Consistent marginals for the spin-1 Ising bond-alternating chain with single-ion anisotropy and a field along z

Each cell n ∈ ℤ has spins aₙ and bₙ of length 1 (ħ = 1), and

H = Σₙ [aˣₙbˣₙ + 0.5 bˣₙaˣₙ₊₁ − 0.5 [(aᶻₙ)² + (bᶻₙ)²] − aᶻₙ − bᶻₙ].

Bound the ground-state energy per cell, e, by requiring a cluster's density matrix to look translation invariant.

Gaps and percentages come from the printed, rounded numbers, unless stated otherwise.

On the consecutive sites a₁, b₁, a₂, b₂ (written a₁…b₂), sharing each term equally among its copies gives

K = (1/2) (aˣ₁bˣ₁ + aˣ₂bˣ₂ + bˣ₁aˣ₂) − (1/4) [(aᶻ₁)² + (aᶻ₂)² + (bᶻ₁)² + (bᶻ₂)²] − (1/2) (aᶻ₁ + aᶻ₂ + bᶻ₁ + bᶻ₂),

whose translates add up to H. The sectors of K begin at −3.1579 for even parity of the number of steps down from all spins up and −2.878 for odd. So e ≥ −3.1579 (bounds are verified and rounded outwards). Averaged over translations, the true state has the same reduced density matrix (marginal) on a₁b₁ and a₂b₂, and minimizing ⟨K⟩ under that condition raises the bound to −3.1321. To see what matters, each row below requires one more operator to have the same mean on all its copies in the cluster. Each was picked for its gain and simplicity, from up to 13 tried at that step.

operator | copies' means in the previous optimal density matrix | e ≥ | part of the full gain so far | lost if only this row is dropped (from unrounded values)
(aᶻₙ)² | 0.953, 0.912 | −3.1522 | 22% | 6%
(bᶻₙ)² | 0.907, 0.965 | −3.1347 | 90% | 3%
aᶻₙ | 0.930, 0.918 | −3.1338 | 93% | 3%
bᶻₙ | 0.919, 0.932 | −3.1329 | 97% | 4%
aᶻₙ(bᶻₙ)² | 0.908, 0.910 | −3.1326 | 98% | 1%

The multipliers of these conditions add terms that cancel between translates. Rounded, they give the certificate

K′ = 0.5 aˣ₁bˣ₁ + 0.5 aˣ₂bˣ₂ + 0.5 bˣ₁aˣ₂ + 0.05 (aᶻ₁)² − 0.55 (aᶻ₂)² − 0.5 (bᶻ₁)² − 0.1 aᶻ₁ − 0.9 aᶻ₂ − 0.65 bᶻ₁ − 0.35 bᶻ₂ − 0.3 aᶻ₁(bᶻ₁)² + 0.3 aᶻ₂(bᶻ₂)².

The sectors of K′ begin at −3.13252 for even parity and −3.127 for odd. So e ≥ −3.1326. The full −3.1321 uses all the conditions, in a separate certificate.

Matrix-product states of bond dimension χ give e ≤ −3.1206 (χ = 2) and −3.1227 (χ = 4 to 32). The best product state found has −3.0000, so the correlation energy is about 0.1227. The table's three lower bounds impose no condition, equal means for the terms of H, and equal marginals. The gap from the third to −3.1227 is given relative to the correlation energy.

best cluster tried of each length | states | no condition | terms of H | marginals | gap | time
a₁b₁a₂ | 27 | −3.173 | −3.157 | −3.157 | 28% | 0.3 s
a₁…b₂ | 81 | −3.1579 | −3.1329 | −3.1321 | 7.7% | 0.06 s
a₁…a₃ | 243 | −3.155 | −3.1264 | −3.1258 | 2.5% | 0.5 s

Hence −3.1258 ≤ e ≤ −3.1227. The lower bound comes from the marginals on a₁…a₃, by a separate certificate that is not printed. On a₁…a₃, operators outside H close 16% of the gap left at −3.1264.

uncertified mean | optimum on 4 spins | on 5 | trial state
aˣₙbˣₙ | −0.246 | −0.232 | −0.222
bˣₙaˣₙ₊₁ | −0.178 | −0.157 | −0.138
(aᶻₙ)² | 0.940 | 0.946 | 0.950
(bᶻₙ)² | 0.940 | 0.945 | 0.950
aᶻₙ | 0.928 | 0.936 | 0.941
bᶻₙ | 0.928 | 0.934 | 0.941
aᶻₙ(bᶻₙ)² | 0.910 | 0.918 | 0.927

The optimum has entropy under 0.01 bits on a₁…b₂ but 0.27 on a₁b₁, a drop that no translation-invariant state can have. On a₁…a₃ the drop is 0.21 bits.

With coefficient g on O = aᶻₙ + bᶻₙ, equal marginals within a₁…a₃ and freshly optimized trial states with χ ≤ 16 give:

g | e ≥ | e ≤ | product state | gap | ⟨O⟩ at the optimum | in the trial state
−0.25 | −2.10322 | −2.10227 | −2.10007 | 43% | 0.497 | 0.488
−0.5 | −2.305 | −2.294 | −2.276 | 61% | 1.158 | 1.079
−1 | −3.1258 | −3.1227 | −3.0000 | 2.5% | 1.870 | 1.881
−1.5 | −4.08517 | −4.08451 | −4.00000 | 0.78% | 1.948 | 1.950
−2 | −5.06571 | −5.06547 | −5.00000 | 0.37% | 1.971 | 1.971